The 4pπ level of CB¹⁰⁺ at R = 4 bohr

An electron in ℝ³ has H = −½Δ − 6/r_A − 5/r_B in atomic units, with A and B fixed 4 apart. In ξ = (r_A+r_B)/4 and η = (r_B−r_A)/4, 4pπ has axial angular momentum m = 1, 2 nodes in ξ and no node in η. We enclose the 4pπ eigenvalue E.

Bounds are rounded outwards (lower ones down, upper ones up). Gaps and percentages come from the printed numbers, unless stated otherwise.

At R = 0 the level is the 4p state of charge 11, at −121/32. At large R, 4pπ becomes A's n = 4 parabolic state with n₁ = 2, n₂ = 0, at −9/8.

With E = −(1/8)p², 2r_Ar_B(H−E) splits into
X = −∂(ξ²−1)∂ + 1/(ξ²−1) + p²(ξ²−1) − 44ξ on ξ > 1 and Y = −∂(1−η²)∂ + 1/(1−η²) + p²(1−η²) − 4η on |η| < 1.
Let α be X's third eigenvalue, and β Y's lowest. Both grow with p, and they cancel at the p of 4pπ. So any p and λ with α ≥ λ ≥ −β prove E ≥ −(1/8)p², and the reverse inequalities prove the reverse.

For a lower bound take p = 3.98 and λ = −10.5, and put ν = 44/2p = 1100/199 and x = 7.96(ξ−1). Expand in Laguerre functions, f = √x e^(−x/2) Σ cₖLₖ⁽¹⁾(x), whose squared norms go as the binomials C(k+1,1). X is the diagonal 15.92(k+1) − ν(ν−1) − 44, plus D†D with D = x d/dx + x/2 − 901/199, minus 3.98/(x+15.92). D†D is a sum of squares that link neighbouring k. The last term is −1/4 plus more squares, since f²x/(x+15.92) is the minimum of (f−d)² + xd²/15.92 over a second series d with coefficients dₖ. Dropping the squares that reach k ≥ 4 can only lower X + 10.5. It leaves a diagonal tail ≥ 20.8 and this form, exact in the proof and rounded here:
−42.86c₀² − 53.87c₁² − 33.05c₂² + 19.61c₃² + (4.028c₀ + 2c₁)² + 2(3.028c₁ + 3c₂)² + 3(2.028c₂ + 4c₃)² + 0.25(c₀ − d₀)² + 0.5(c₁ − d₁)² + 0.75(c₂ − d₂)² + (c₃ − d₃)² + 0.03141(d₀ − d₁)² + 0.09422(d₁ − d₂)² + 0.1884(d₂ − d₃)².
Gaussian elimination, here and below on the exact form, gives the pivots 0.281 (d₀), −26.6 (c₀), 0.622 (d₁), −29.0 (c₁), 1.02 (d₂), 8.78 (c₂), 1.15 (d₃), 0.873 (c₃). Each negative one counts an eigenvalue under λ, and with 2 negative pivots, α ≥ −10.5.

On series Σ (2l+1)uₗPₗ⁽¹⁾(η) of associated Legendre functions, Y − 10.5 has the form Σ C(l+1,2)[(2l+1)(l²+l−14.5)uₗ² + 4(l+2)(uₗ−uₗ₊₁)² + 15.8404(l+2)(l+3)(uₗ−uₗ₊₂)²/(2l+3)]. Dropping the squares that reach l ≥ 7 leaves a tail ≥ 41.5 and this symmetric 6×6 band matrix:
l | diagonal | to l+1 | to l+2 | pivot
1 | 12.52 | −12 | −38.02 | 12.5
2 | 68.27 | −48 | −135.8 | 56.8
3 | 417.8 | −120 | −316.8 | 177
4 | 1596 | −240 | −604.8 | 684
5 | 3534 | −420 | – | 1991
6 | 8532 | – | – | 7343
With no negative pivot, β ≥ 10.5 and E ≥ −(1/8)(3.98)² ≥ −1.981.

For an upper bound keep every square, but set the coefficients with k ≥ 4 or l ≥ 7 to zero, which can only raise α and β. At p = 3.95, λ = −10.8 and ν = 440/79, X + 10.8 gives
−43.10c₀² − 54.60c₁² − 34.50c₂² + 17.20c₃² + (4.070c₀ + 2c₁)² + 2(3.070c₁ + 3c₂)² + 3(2.070c₂ + 4c₃)² + 4(1.070c₃)² + 0.25(c₀ − d₀)² + 0.5(c₁ − d₁)² + 0.75(c₂ − d₂)² + (c₃ − d₃)² + 0.03165(d₀ − d₁)² + 0.09494(d₁ − d₂)² + 0.1899(d₂ − d₃)² + 0.3165d₃²,
with pivots 0.282 (d₀), −26.5 (c₀), 0.623 (d₁), −29.2 (c₁), 1.02 (d₂), 8.10 (c₂), 1.47 (d₃), −5.59 (c₃), so α < −10.8. Y − 10.8 gives Σ C(l+1,2)[(2l+1)(l²+l−14.8)uₗ² + 4(l+2)(uₗ−uₗ₊₁)² + 15.6025(l+2)(l+3)(uₗ−uₗ₊₂)²/(2l+3)], which is about −77 at (u₁, u₂, u₃, u₄, u₅, u₆) = (35, 16, 6, 2, 1, 0). So β < 10.8 and E < −1.950.

Keeping N Laguerre and L Legendre terms, and tuning p, gives these bounds on E. The spreads are the distances between the two bounds on α, and on β, at the true p.
N | L | α spread | β spread | lower | upper | gap/(−E) | time
0 | 0 | – | – | −3.21 | none | – | 6 ms
4 | 2 | 0.1 | 12 | −2.53 | −1.87 | 34% | 10 ms
4 | 4 | 0.1 | 3 | −2.09 | −1.95 | 7.1% | 10 ms
4 | 6 | 0.1 | 0.05 | −1.9698 | −1.9624 | 0.38% | 10 ms
5 | 8 | 4×10⁻⁶ | 0.0003 | −1.965118 | −1.965106 | 0.00061% | 10 ms
5 | 10 | 4×10⁻⁶ | 6×10⁻⁷ | −1.96510707 | −1.96510689 | 9.2×10⁻⁶% | 10 ms
The first row, with no squares, solves 12p + 22/p − 484/p² = 46.25. With long cuts but one whole group of squares omitted, the bound is −2.49 without p²(1−η²) (27% too low), −2.38 without D†D (21% too low), −2.038 without 4(1−η) (3.7% too low) and −1.9676 without the differences of the dₖ (0.13% too low).

Uncertified, the eigenfunctions of X and Y for 4pπ have ⟨ξ⟩ = 1.764, ⟨ξ²⟩ = 3.541, ⟨η⟩ = 0.685 and ⟨η²⟩ = 0.526. So ⟨1/r_A⟩ = (1/2)(1.764 + 0.685)/(3.541 − 0.526) = 0.406, ⟨1/r_B⟩ = (1/2)(1.764 − 0.685)/(3.541 − 0.526) = 0.179. Their unrounded values give ⟨−½Δ⟩ = 1.37 and, by the virial theorem, dE/dR = 0.15.

Going through the united atom's n = 4 shell, cuts that reach a gap of 0.01% before rounding give:
level | ξ, η nodes | p | N | L | E
4sσ | 3, 0 | 3.9 | 6 | 8 | [−1.8635, −1.8634]
4pσ | 2, 1 | 4.4 | 5 | 8 | [−2.4460, −2.4458]
4pπ | 2, 0 | 4.0 | 5 | 7 | [−1.9653, −1.9651]
4dσ | 1, 2 | 5.1 | 4 | 10 | [−3.2426, −3.2424]
4dπ | 1, 1 | 4.6 | 4 | 8 | [−2.6240, −2.6239]
4dδ | 1, 0 | 4.1 | 4 | 7 | [−2.1082, −2.1080]
4fσ | 0, 3 | 6.3 | 3 | 11 | [−4.9163, −4.9160]
4fπ | 0, 2 | 5.3 | 3 | 9 | [−3.5424, −3.5420]
4fδ | 0, 1 | 4.8 | 3 | 8 | [−2.8484, −2.8483]
4fφ | 0, 0 | 4.3 | 3 | 7 | [−2.2919, −2.2918]
This proves 4fσ < 4fπ < 4dσ < 4fδ < 4dπ < 4pσ < 4fφ < 4dδ < 4pπ < 4sσ.